Foreseeing from small pieces where a 2-RDM bound needs help: one C–C σ bond and two C–H σ bonds of propionitrile

Propionitrile (C₃H₅N, SMILES CCC#N, with its heavy atoms numbered from the left). Bond lengths in Å: C1–C2 1.53; C1–H5, C1–H7 1.09. We keep 6 electrons in 6 localized RHF/6-31G* orbitals, and freeze the other 24. Filled in the mean field: 1 = σ(C1–C2), 2 = σ(C1–H5), 3 = σ(C1–H7). Empty: 4 = σ*(C1–C2), 5 = σ*(C1–H5), 6 = σ*(C1–H7).

H = Σ h_pq E_pq + ½ Σ (pq|rs)(E_pq E_rs − δ_qr E_ps), where E_pq = a_p†a_q + b_p†b_q, and a and b annihilate up and down electrons. Our bounds are for this finite model, defined by these rounded integrals, with h_pq = h_qp, (pq|rs) = (qp|rs) = (rs|pq) and all others zero. Repulsion integrals under 15 were replaced by their mean field. All energies are in millihartree.
h11 = −2996, h22 = −2952, h33 = −2952, h44 = −2132, h55 = −2092, h66 = −2092, h12 = −142, h13 = −142, h14 = −342, h15 = −51, h16 = −51, h23 = −142, h24 = −60, h25 = −353, h26 = −56, h34 = −60, h35 = −56, h36 = −353, h45 = 47, h46 = 47, h56 = 38
(11|11) = 691, (11|22) = 398, (11|33) = 398, (11|44) = 625, (11|55) = 405, (11|66) = 405, (22|22) = 693, (22|33) = 407, (22|44) = 414, (22|55) = 636, (22|66) = 416, (33|33) = 693, (33|44) = 414, (33|55) = 416, (33|66) = 636, (44|44) = 617, (44|55) = 422, (44|66) = 422, (55|55) = 635, (55|66) = 425, (66|66) = 635
(12|12) = 15, (13|13) = 15, (14|14) = 150, (15|15) = 17, (16|16) = 17, (23|23) = 17, (24|24) = 20, (25|25) = 156, (26|26) = 20, (34|34) = 20, (35|35) = 20, (36|36) = 156, (45|45) = 22, (46|46) = 22, (56|56) = 21
(11|12) = 16, (11|13) = 16, (11|24) = 30, (11|25) = 90, (11|34) = 30, (11|36) = 90, (11|56) = −24, (22|12) = 21, (22|14) = 93, (22|15) = 26, (22|23) = 20, (22|35) = 28, (22|36) = 94, (22|46) = −26, (33|13) = 21, (33|14) = 93, (33|16) = 26, (33|23) = 20, (33|25) = 94, (33|26) = 28, (33|45) = −26, (44|24) = 22, (44|25) = 99, (44|34) = 22, (44|36) = 99, (44|56) = −19, (55|14) = 99, (55|15) = 18, (55|35) = 20, (55|36) = 100, (55|46) = −20, (66|14) = 99, (66|16) = 18, (66|25) = 100, (66|26) = 20, (66|45) = −20
(12|24) = 15, (13|34) = 15, (14|25) = 40, (14|36) = 40, (15|45) = 17, (16|46) = 17, (23|26) = 16, (23|35) = 16, (23|56) = 15, (24|45) = 17, (25|36) = 40, (26|56) = 18, (34|46) = 17, (35|56) = 18

We want to raise a lower bound on the energy E of the lowest singlet. In a large molecule, trying every condition would be too slow. Can small pieces of it, as in the method of increments, tell us which to add? The variational 2-RDM (two-electron reduced density matrix) lower bound, or bootstrap, is a semidefinite program. Its unknowns are the one- and two-body moments (expectation values), and it minimizes ⟨H⟩ under conditions that the true state meets. The moments that it finds, the minimizer, need not be those of any state. They can be taken real, and averaged over spin rotations. We start with the sum rules ⟨N⟩ = 6, ⟨E_pq N⟩ = 6⟨E_pq⟩ and ⟨S²⟩ = 0, and with ⟨O†O⟩ ≥ 0 for every O that removes two electrons (the P condition), adds two (Q) or moves one (G). At each step we try several further conditions, and keep the cheapest that gains at least two thirds as much as the best.

For orbital 1, say, α1 = a1†a1, β1 = b1†b1, α1′ = 1 − α1, n1 = E11, m1 = 2 − n1, S1 is its spin, and s1 and d1 project on single and double occupation. A configuration lists the number of electrons in each orbital. The upper bound comes from a trial state, here the lowest singlet eigenvector, at −11053.656. Its main configurations, with their weights rounded down, are 222000 97.3%, 202020 0.76%, 220002 0.76%, 022200 0.67%, 211011 0.10%, 112110 0.09%. Numbers are computed in floating point unless they are called proved. Proved bounds are rounded outwards. Unproved energies and gains can be off by 1 in their last digit, as we round them so that they add up. Working uses the printed numbers, an expectation value given without working uses the unrounded moments, and a 0 may be a small number rounded.

We group each empty orbital with the filled one with which it has the largest exchange integral (pq|pq), which gives {1,4}, {2,5} and {3,6}. A piece is a few of these groups, with the other orbitals frozen at their mean-field occupations. P, Q and G are exact for two electrons or two holes, so the error starts with pairs of groups. We compare them with the lowest singlet of each such piece that has two to four empty orbitals.
piece | filled orbitals | largest integral that excites both | gap
{1,2,4,5} | σ(C1–C2) and σ(C1–H5) | (14|25) = 40 | 0.531
{1,3,4,6} | σ(C1–C2) and σ(C1–H7) | (14|36) = 40 | 0.531
{2,3,5,6} | σ(C1–H5) and σ(C1–H7) | (25|36) = 40 | 0.638
If these errors simply added, the whole bound's would be 1.700.

Step 1. P, Q and G give −11055.619, which leaves a gap of 1.963. We show a few of the moments, rounded, in units of 10⁻⁴. We mostly pick ones that differ a lot from the trial state's, or that a test below depends on.
moment | meaning | trial state | minimizer
d6 | σ*(C1–H7) doubly occupied | 81 | 88
m2m3 | holes in σ(C1–H5) times holes in σ(C1–H7) | 16 | 73
m3n6 | holes in σ(C1–H7) times electrons in σ*(C1–H7) | 337 | 365
n5n6 | electrons in σ*(C1–H5) times electrons in σ*(C1–H7) | 15 | 73
S2·S6 | spin correlation of σ(C1–H5) and σ*(C1–H7) | 1 | 8
E32² | a pair from σ(C1–H5) to σ(C1–H7) | 29 | 78
E62² | a pair from σ(C1–H5) to σ*(C1–H7) | −157 | −393
Against the trial state, the minimizer changes the terms of H that move no electrons by +2.48. Among the others, it saves most on moving a pair from σ(C1–H5) to σ*(C1–H7) (−0.47), then a pair from σ(C1–H7) to σ*(C1–H5) (−0.47), then a pair from σ(C1–H5) to σ*(C1–C2) (−0.44).
With K = n4 + n5 + n6 electrons excited, ⟨K(K − 1)⟩/⟨K⟩ would be 1 for double excitations alone. It is 1.04 in the trial state and 1.63 in the minimizer, whose excitations come in larger bunches.

To find the numbered tests, we scan thousands of simple inequalities at the minimizer, and pick a few that it breaks, favouring short ones with a large estimated gain.

Erdahl's T1 condition is ⟨O†O + OO†⟩ ≥ 0 for any sum O of products of three annihilators. The three-body terms cancel.
(1) This tests the amplitude for moving a pair from σ(C1–H5) to σ(C1–H7) with the T1 operators u = a3b3a6, v = a1b1a6 and w = a2b2a6, writing (u,v) for ⟨u†v + vu†⟩.
(u,u) = ⟨α3β3α6 + α3′β3′α6′⟩ = ⟨α6 + α3′β3′ − α3′α6 − β3′α6⟩ = 96 + 88 − 95 − 88 = 1
(v,v) = ⟨α1β1α6 + α1′β1′α6′⟩ = ⟨α6 + α1′β1′ − α1′α6 − β1′α6⟩ = 96 + 76 − 17 − 15 = 140
(w,w) = ⟨α2β2α6 + α2′β2′α6′⟩ = ⟨α6 + α2′β2′ − α2′α6 − β2′α6⟩ = 96 + 88 − 16 − 21 = 147
(u,v) = ⟨a3†b3†b1a1⟩ = 34
(u,w) = ⟨a3†b3†b2a2⟩ = 39
(v,w) = ⟨a2†b2†b1a1⟩ = 34
For O = 6u − v − w, (O,O) = 36(1) + 140 + 147 − 12(34) − 12(39) + 2(34) = −485, which is impossible. The trial state gives 99.

(2) The spin of σ(C1–H5) can couple to σ*(C1–H7) only while that holds one electron, and S2·S6 is −¾ in a singlet and ¼ in a triplet. So S2·S6 ≤ ¼ s6.
⟨¼ s6 − S2·S6⟩ = ¼(16) − 8 = −4, which is impossible. The trial state gives 4.3.

T2 is like T1, but for products of a creator followed by two annihilators. Braces limit O to some orbitals. Doublet or quartet limits O to that spin. We can ask that a few orbitals have a positive reduced density matrix, with only the electron numbers and spins that the other orbitals can complete. Its higher moments are new unknowns, shared with any other condition on those orbitals.
A condition's cost is its number of Lagrange multipliers: one for an equation or inequality, and r(r + 1)/2 for each spin block with r rows, which makes 2034 for P, Q and G. Its gain is the rise in the bound when we add it and solve again. Its gain in its piece is defined in the same way, for the piece made of its own orbitals, with the conditions kept so far that lie there.
condition | cost | gain in its piece | gain
T1 on {1,3,4,6} | 220 | 0.507 | 0.389
quartet T2 on {1,2,4,5} | 300 | 0.507 | 0.414
quartet T2 on {2,3,5,6} | 300 | 0.607 | 0.495
density matrix of {1,2,4,5} | 860 | 0.531 | 0.547
density matrix of {1,3,4,6} | 860 | 0.531 | 0.547
density matrix of {2,3,5,6} | 860 | 0.638 | 0.652
We keep quartet T2 on {2,3,5,6}, and the gap falls to 1.468.

Step 2.
moment | meaning | trial state | minimizer
m1n4 | holes in σ(C1–C2) times electrons in σ*(C1–C2) | 296 | 323
n4n5 | electrons in σ*(C1–C2) times electrons in σ*(C1–H5) | 13 | 66
n4n6 | electrons in σ*(C1–C2) times electrons in σ*(C1–H7) | 13 | 66
E21² | a pair from σ(C1–C2) to σ(C1–H5) | 25 | 66
E42² | a pair from σ(C1–H5) to σ*(C1–C2) | −161 | −378
⟨K(K − 1)⟩/⟨K⟩ is 1.46, against 1.04 in the trial state.

The negative eigenvalues of the whole T1 matrix, over spin orbitals, add up to −419 in those units, with most weight on products of the orbitals 245 (8%), 346 (8%), 125 (8%) and 136 (8%). Those of T2 add up to −2037, led by 4†25 (4%), 4†36 (4%), 1†25 (3%) and 1†36 (3%).

(3) This tests the amplitude for moving a pair from σ(C1–C2) to σ(C1–H5) with the T1 operators u = a1b1a4, v = a2b2a4 and w = a3b3a4.
(u,u) = ⟨α1β1α4 + α1′β1′α4′⟩ = ⟨α4 + α1′β1′ − α1′α4 − β1′α4⟩ = 86 + 76 − 84 − 77 = 1
(v,v) = ⟨α2β2α4 + α2′β2′α4′⟩ = ⟨α4 + α2′β2′ − α2′α4 − β2′α4⟩ = 86 + 85 − 18 − 17 = 136
(w,w) = ⟨α3β3α4 + α3′β3′α4′⟩ = ⟨α4 + α3′β3′ − α3′α4 − β3′α4⟩ = 86 + 85 − 18 − 17 = 136
(u,v) = ⟨a2†b2†b1a1⟩ = 33
(u,w) = ⟨a3†b3†b1a1⟩ = 33
(v,w) = ⟨a3†b3†b2a2⟩ = 20
For O = 7u − v − w, (O,O) = 49(1) + 136 + 136 − 14(33) − 14(33) + 2(20) = −563, which is impossible. The trial state gives 88.

T2′ extends T2 by letting each of its two squares add its own single annihilators, on any of the same orbitals, to O.
condition | cost | gain in its piece | gain
T1 on {2,3,5,6} | 220 | 0.000 | 0.000
quartet T2 on {1,2,4,5} | 300 | 0.507 | 0.332
quartet T2 on {1,3,4,6} | 300 | 0.507 | 0.332
density matrix of {1,3,4,6} | 860 | 0.531 | 0.462
density matrix of {2,3,5,6} | 860 | 0.031 | 0.157
T2′ on {1,2,4,5} | 2928 | 0.531 | 0.364
We keep quartet T2 on {1,2,4,5}, and the gap falls to 1.136.

Step 3.
moment | meaning | trial state | minimizer
m1m3 | holes in σ(C1–C2) times holes in σ(C1–H7) | 15 | 75
m1n4 | holes in σ(C1–C2) times electrons in σ*(C1–C2) | 296 | 316
n4n6 | electrons in σ*(C1–C2) times electrons in σ*(C1–H7) | 13 | 73
E31² | a pair from σ(C1–C2) to σ(C1–H7) | 25 | 68
E43² | a pair from σ(C1–H7) to σ*(C1–C2) | −161 | −397
⟨K(K − 1)⟩/⟨K⟩ is 1.42, against 1.04 in the trial state.

(4) This tests the amplitude for moving a pair from σ(C1–C2) to σ(C1–H7) with the T1 operators u = a1b1a4 and v = a3b3a4.
(u,u) = ⟨α1β1α4 + α1′β1′α4′⟩ = ⟨α4 + α1′β1′ − α1′α4 − β1′α4⟩ = 86 + 75 − 83 − 75 = 3
(v,v) = ⟨α3β3α4 + α3′β3′α4′⟩ = ⟨α4 + α3′β3′ − α3′α4 − β3′α4⟩ = 86 + 85 − 20 − 19 = 132
(u,v) = ⟨a3†b3†b1a1⟩ = 34
For O = 5u − v, (O,O) = 25(3) + 132 − 10(34) = −133, which is impossible. The trial state gives 80.

condition | cost | gain in its piece | gain
T1 on {1,2,4,5} | 220 | 0.000 | 0.011
T1 on {2,3,5,6} | 220 | 0.000 | 0.003
quartet T2 on {1,3,4,6} | 300 | 0.507 | 0.365
density matrix of {1,3,4,6} | 860 | 0.531 | 0.483
T2′ on {2,3,5,6} | 2928 | 0.031 | 0.042
We keep quartet T2 on {1,3,4,6}, and the gap falls to 0.771.

Step 4. The unit is now 10⁻⁵.
moment | meaning | trial state | minimizer
m2m3 | holes in σ(C1–H5) times holes in σ(C1–H7) | 160 | 496
m2n5 | holes in σ(C1–H5) times electrons in σ*(C1–H5) | 3374 | 3493
m2n6 | holes in σ(C1–H5) times electrons in σ*(C1–H7) | 185 | 522
n5n6 | electrons in σ*(C1–H5) times electrons in σ*(C1–H7) | 145 | 477
E52² | a pair from σ(C1–H5) to σ*(C1–H5) | −17623 | −17817
Against the trial state, the minimizer changes the terms of H that move no electrons by +1.78. Among the others, it saves most on moving a pair from σ(C1–H5) to σ*(C1–H5) (−0.30), then a pair from σ(C1–H7) to σ*(C1–H7) (−0.30), then a pair from σ(C1–C2) to σ*(C1–C2) (−0.29).
⟨K(K − 1)⟩/⟨K⟩ is 1.37, against 1.04 in the trial state.

The negative eigenvalues of T1 add up to −2776, led by 125 (7%), 136 (7%), 145 (7%) and 146 (7%). Those of T2 add up to −9983, led by 1†25 (4%), 1†36 (4%), 2†36 (3%) and 3†25 (3%).

(5) This tests the amplitude for moving two electrons from σ(C1–H5) and σ*(C1–H5) to σ(C1–H7) and σ*(C1–H7) with the T1 operators u = a2b2a5, v = a1a2b4 and w = a2a3b6.
(u,u) = ⟨α2β2α5 + α2′β2′α5′⟩ = ⟨α5 + α2′β2′ − α2′α5 − β2′α5⟩ = 946 + 826 − 924 − 823 = 25
(v,v) = ⟨α1α2β4 + α1′α2′β4′⟩ = ⟨β4 + α1′α2′ − α1′β4 − α2′β4⟩ = 846 + 104 − 722 − 119 = 109
(w,w) = ⟨α2α3β6 + α2′α3′β6′⟩ = ⟨β6 + α2′α3′ − α2′β6 − α3′β6⟩ = 946 + 110 − 138 − 823 = 95
(u,v) = ⟨a5†b2†b4a1⟩ = −38
(u,w) = ⟨−a3†b6†b2a5⟩ = 40
(v,w) = ⟨−a3†b6†b4a1⟩ = 40
For O = 2u + v − w, (O,O) = 4(25) + 109 + 95 + 4(−38) − 4(40) − 2(40) = −88, which is impossible. The trial state gives 75.

condition | cost | gain in its piece | gain
T1 on {1,3,4,6} | 220 | 0.000 | 0.008
density matrix of {1,3,4,6} | 860 | 0.024 | 0.118
density matrix of {2,3,5,6} | 860 | 0.031 | 0.155
T2′ on {1,2,4,5} | 2928 | 0.024 | 0.046
T2′ on {2,3,5,6} | 2928 | 0.031 | 0.056
The last addition has raised the gain of T2′ on {2,3,5,6} from 0.042 to 0.056. We keep the density matrix of {2,3,5,6}, and the gap falls to 0.616.

Step 5.
moment | meaning | trial state | minimizer
m1n4 | holes in σ(C1–C2) times electrons in σ*(C1–C2) | 2964 | 3075
n4n5 | electrons in σ*(C1–C2) times electrons in σ*(C1–H5) | 132 | 454
n4n6 | electrons in σ*(C1–C2) times electrons in σ*(C1–H7) | 132 | 454
E21² | a pair from σ(C1–C2) to σ(C1–H5) | 248 | 315
E52² | a pair from σ(C1–H5) to σ*(C1–H5) | −17623 | −17792
⟨K(K − 1)⟩/⟨K⟩ is 1.28, against 1.04 in the trial state.

(6) This tests the amplitude for moving a pair from σ(C1–C2) to σ(C1–H5) with the T1 operators u = a1b1a4, v = a2b2a4 and w = a3b3a4.
(u,u) = ⟨α1β1α4 + α1′β1′α4′⟩ = ⟨α4 + α1′β1′ − α1′α4 − β1′α4⟩ = 839 + 716 − 817 − 721 = 17
(v,v) = ⟨α2β2α4 + α2′β2′α4′⟩ = ⟨α4 + α2′β2′ − α2′α4 − β2′α4⟩ = 839 + 821 − 123 − 122 = 1415
(w,w) = ⟨α3β3α4 + α3′β3′α4′⟩ = ⟨α4 + α3′β3′ − α3′α4 − β3′α4⟩ = 839 + 821 − 123 − 122 = 1415
(u,v) = ⟨a2†b2†b1a1⟩ = 158
(u,w) = ⟨a3†b3†b1a1⟩ = 158
(v,w) = ⟨a3†b3†b2a2⟩ = 162
For O = 10u − v − w, (O,O) = 100(17) + 1415 + 1415 − 20(158) − 20(158) + 2(162) = −1466, which is impossible. The trial state gives 454.

condition | cost | gain in its piece | gain
T1 on {1,2,4,5} | 220 | 0.000 | 0.015
T1 on {1,3,4,6} | 220 | 0.000 | 0.015
T1 on {2,3,5,6} | 220 | 0.000 | 0.000
density matrix of {1,3,4,6} | 860 | 0.024 | 0.127
We keep the density matrix of {1,3,4,6}, and the gap falls to 0.489.

Step 6.
moment | meaning | trial state | minimizer
m1m2 | holes in σ(C1–C2) times holes in σ(C1–H5) | 146 | 385
m2n5 | holes in σ(C1–H5) times electrons in σ*(C1–H5) | 3374 | 3469
n4n5 | electrons in σ*(C1–C2) times electrons in σ*(C1–H5) | 132 | 372
E21² | a pair from σ(C1–C2) to σ(C1–H5) | 248 | 303
E63² | a pair from σ(C1–H7) to σ*(C1–H7) | −17623 | −17770

The negative eigenvalues of T1 add up to −714, led by 235 (8%), 134 (8%), 124 (7%) and 146 (7%). Those of T2 add up to −2239, led by 1†25 (5%), 2†14 (5%), 2†25 (4%) and 3†14 (4%).

(7) This tests the amplitude for moving a pair from σ(C1–H5) to σ(C1–H7) with the T1 operators u = a2b2a5, v = a1b1a5 and w = a3b3a5.
(u,u) = ⟨α2β2α5 + α2′β2′α5′⟩ = ⟨α5 + α2′β2′ − α2′α5 − β2′α5⟩ = 936 + 819 − 917 − 817 = 21
(v,v) = ⟨α1β1α5 + α1′β1′α5′⟩ = ⟨α5 + α1′β1′ − α1′α5 − β1′α5⟩ = 936 + 711 − 99 − 95 = 1453
(w,w) = ⟨α3β3α5 + α3′β3′α5′⟩ = ⟨α5 + α3′β3′ − α3′α5 − β3′α5⟩ = 936 + 818 − 48 − 56 = 1650
(u,v) = ⟨a2†b2†b1a1⟩ = 152
(u,w) = ⟨a3†b3†b2a2⟩ = 156
(v,w) = ⟨a3†b3†b1a1⟩ = 145
For O = 11u − v − w, (O,O) = 121(21) + 1453 + 1650 − 22(152) − 22(156) + 2(145) = −842, which is impossible. The trial state gives 248.

condition | cost | gain in its piece | gain
T1 on {1,3,4,6} | 220 | 0.000 | 0.000
T1 on {2,3,5,6} | 220 | 0.000 | 0.000
density matrix of {1,2,4,5} | 860 | 0.024 | 0.174
The last addition has cut the gain of T1 on {1,3,4,6} from 0.015 to 0.000. We keep the density matrix of {1,2,4,5}, and the gap falls to 0.315.

At six of the six steps, a condition with the largest gain in its piece also gained most in the whole. But at two of those steps it shared that largest gain with one that did worse in the whole. These six additions cost 3480. Leaving out each addition in turn would lose 0.000, 0.000, 0.000, 0.208, 0.174 and 0.174. So quartet T2 on {2,3,5,6}, for one, could now be dropped. For comparison, P, Q and G would leave 0.289 with all of T1 at a cost of 2695, or 0.027 with all of T2′ at a cost of 30201.

For the conditions that we kept, the Lagrange multipliers write H as a constant plus terms with nonnegative expectation values (a sum-of-squares certificate, too long to print). Rounding them and the trial state, checking in exact arithmetic and rounding the result outwards proves −11053.972 ≤ E ≤ −11053.655.
Evaluating the certificate in the trial state shows where the remaining gap is, rounded so as to add up: 0.011 in P, 0.056 in Q, 0.134 in G, 0.038 in the density matrix of {2,3,5,6}, 0.038 in the density matrix of {1,3,4,6} and 0.038 in the density matrix of {1,2,4,5}. The other conditions have under 0.001 each.